A quantum dot of 18 unit cubes in two layers

Layer 1:
· A · · · · ·
B C D · · · ·
E F G · · · ·

Layer 2:
· H I J · · ·
· K L M N O P
· Q R · · · ·

Layers are stacked along z, with x to the right and y up the page. Bound the lowest eigenvalue λ of the continuum −∇² in the union of A to R, with ψ = 0 on its surface. How is the kinetic energy shared between the directions?

Bounds, including the ranges in percent, are rounded outwards (lower ones down, upper ones up). Gaps and those ranges come from the printed bounds.

Enlarging the dot lowers λ, so the enclosing 7×3×2 box gives λ ≥ π²(1/49 + 1/9 + 1/4) ≥ 3.765. The ball of the same volume 18, with a radius just under 1.6258, lies lower too (Faber–Krahn), so λ ≥ π²/1.6258² ≥ 3.733. Along a wall-to-wall chord of length ℓ, the kinetic energy is at least π²/ℓ² per unit probability. Summed over the axis-parallel chords through a point, 1/ℓ² is 1/36 + 1/9 + 1/4 = 7/18 in K and L; 1/9 + 1/9 + 1/4 = 17/36 in C, F and H; 1/9 + 1/4 + 1/4 = 11/18 in D, G, Q and R; 1/9 + 1/9 + 1 = 11/9 in I; 1/36 + 1/4 + 1 = 23/18 in M; 1/9 + 1/4 + 1 = 49/36 in A, B, E and J; and no less in N, O and P. So λ ≥ 7π²/18 ≥ 3.838.

A plane section, which costs at least its own lowest level (certified separately), can replace two of the chords. Each cube then pays for its section and for the chord normal to it.

normal | sections and their lower bounds | a cheapest cube | λ ≥
x | ACFHKQ 3.56; DGILR 4.69; BE, JM 12.33; N, O, P 19.73 | K: 3.56 + π²/36 | 3.83
y | BCDKLMNOP 4.49; EFGQR 4.69; AHIJ 9.35 | C: 4.49 + π²/9 | 5.58
z | HIJKLMNOPQR 2.69; ABCDEFG 3.26 | H: 2.69 + π²/4 | 5.15

The inscribed 2×2×2 box CDFGKLQR gives λ ≤ 3π²/4 ≤ 7.403. A better trial state mixes the normalized ground states of four boxes, each extended by zero: u₁ on CDFGKLQR (2×2×2, level 7.403), u₂ on ACFHKQ (1×3×2, level 13.44), u₃ on BCDEFG (3×2×1, level 13.44) and u₄ on HIJKLM (3×2×1, level 13.44). Where they overlap, (∫uᵢuⱼ, ∫∇uᵢ·∇uⱼ) is (0.486, 2.94) for u₁u₂ and u₁u₃; (0.154, 0.170) for u₁u₄; (0.348, 1.63) for u₂u₃; (0.174, 0.812) for u₂u₄. These are rounded to the safe side, and ψ = 10u₁ + u₂ + u₃ + 2u₄ has ∫ψ² ≥ 132.992 and ∫|∇ψ|² ≤ 951.848, so λ ≤ 7.158.

Hersch's method gives each shared face its own number p, and adds p∫ψ² over that face to the energy on one side and −p∫ψ² on the other, which changes nothing in total. Each cube then separates into intervals with these Robin coefficients at their ends (∞ at walls), and λ is at least the lowest cube's level. The table gives each interval's two coefficients and its ground state, with rounded constants and coordinates measured within the cube, and adds up the exact levels, each rounded down.

cube | x ends: ground state | y | z | level ≥
A | (∞, ∞): sin(πx) | (−2.1, ∞): sinh(2.03(1−y)) | (∞, −0.7): sin(0.921z) | 9.86 − 4.12 + 0.84 = 6.58
B | (∞, −2.6): sinh(2.57x) | (0.5, ∞): sin(1.84(1−y)) | (∞, ∞): sin(πz) | −6.61 + 3.37 + 9.86 = 6.62
C | (2.6, 0.4): sin(1.37x + 0.48) | (0.2, 2.1): sin(1.21(1−y) + 0.52) | (∞, 0.2): sin(1.69z) | 1.87 + 1.46 + 2.85 = 6.18
D | (−0.4, ∞): sin(1.26(1−x)) | (0.4, ∞): sin(1.79(1−y)) | (∞, −0.5): sin(1.17z) | 1.59 + 3.20 + 1.35 = 6.14
E | (∞, −2.2): sinh(2.14x) | (∞, −0.5): sin(1.17y) | (∞, ∞): sin(πz) | −4.58 + 1.35 + 9.86 = 6.63
F | (2.2, 0): cos(1.11(1−x)) | (∞, −0.2): sin(1.43y) | (∞, 0.3): sin(1.74z) | 1.22 + 2.05 + 3.03 = 6.30
G | (0, ∞): cos(πx/2) | (∞, −0.4): sin(1.26y) | (∞, −0.1): sin(1.50z) | 2.46 + 1.59 + 2.26 = 6.31
H | (∞, 0.8): sin(1.96x) | (−1.4, ∞): sinh(1.14(1−y)) | (0.7, ∞): sin(1.92(1−z)) | 3.83 − 1.31 + 3.68 = 6.20
I | (−0.8, 1.3): sinh(0.682(1−x) + 0.58) | (−1.9, ∞): sinh(1.80(1−y)) | (∞, ∞): sin(πz) | −0.47 − 3.24 + 9.86 = 6.15
J | (−1.3, ∞): sinh(0.978(1−x)) | (−1.7, ∞): sinh(1.55(1−y)) | (∞, ∞): sin(πz) | −0.96 − 2.42 + 9.86 = 6.48
K | (∞, 0.2): sin(1.69x) | (0.3, 1.4): cos(1.14y − 0.26) | (−0.2, ∞): sin(1.43(1−z)) | 2.85 + 1.30 + 2.05 = 6.20
L | (−0.2, 2.9): sin(1.04(1−x) + 0.34) | (0.5, 1.9): cos(1.32y − 0.36) | (0.5, ∞): sin(1.84(1−z)) | 1.07 + 1.75 + 3.37 = 6.19
M | (−2.9, 3.6): sinh(2.90(1−x) + 1.1) | (∞, 1.7): sin(2.22y) | (∞, ∞): sin(πz) | −8.40 + 4.94 + 9.86 = 6.40
N | (−3.6, 3.6): exp(−3.6x) | (∞, ∞): sin(πy) | (∞, ∞): sin(πz) | −12.96 + 9.86 + 9.86 = 6.76
O | (−3.6, 3.6): exp(−3.6x) | (∞, ∞): sin(πy) | (∞, ∞): sin(πz) | −12.96 + 9.86 + 9.86 = 6.76
P | (−3.6, ∞): sinh(3.59(1−x)) | (∞, ∞): sin(πy) | (∞, ∞): sin(πz) | −12.93 + 9.86 + 9.86 = 6.79
Q | (∞, 0.1): sin(1.63x) | (∞, −0.3): sin(1.35y) | (−0.3, ∞): sin(1.35(1−z)) | 2.66 + 1.82 + 1.82 = 6.30
R | (−0.1, ∞): sin(1.50(1−x)) | (∞, −0.5): sin(1.17y) | (0.1, ∞): sin(1.63(1−z)) | 2.26 + 1.35 + 2.66 = 6.27

Hence λ ≥ 6.14, set by D, which beats the planes' 5.58. Subdividing tightens this. Each row below uses the optimal p on its grid for the lower bound, and Rayleigh–Ritz with piecewise triquadratic functions for the upper one. Graded parts grow as 1:3:5 from both ends.

parts per side | numbers p | functions | lower | upper | gap/upper | time
1 | 26 | 55 | 6.24 | 6.77 | 7.8% | 10 ms
2 equal | 320 | 751 | 6.38 | 6.67 | 4.3% | 60 ms
4 equal | 3008 | 7519 | 6.50 | 6.64 | 2.1% | 0.9 s
4 graded | 3008 | 7519 | 6.534 | 6.626 | 1.4% | 0.9 s
6 graded | 10656 | 27215 | 6.573 | 6.620 | 0.71% | 7.2 s

Let T be the ground state's kinetic energy along one axis. Multiplying that term by t is the same as dividing lengths along the axis by √t, and the new level is at most 6.620 + (t − 1)T.

axis | t | lower | upper | hence
x | 0.64 | 5.758 | 5.832 | T ≤ 2.40
x | 1.44 | 7.40 | 7.52 | T ≥ 1.77
y | 0.64 | 5.890 | 5.963 | T ≤ 2.03
y | 1.44 | 7.26 | 7.38 | T ≥ 1.45
z | 0.64 | 5.506 | 5.601 | T ≤ 3.10
z | 1.44 | 7.716 | 7.803 | T ≥ 2.49

With 6.573 ≤ λ ≤ 6.620, T is 26% to 37% of λ along x (the best trial state has 31.8%), 21% to 31% of λ along y (the best trial state has 26.8%) and 37% to 48% of λ along z (the best trial state has 41.4%).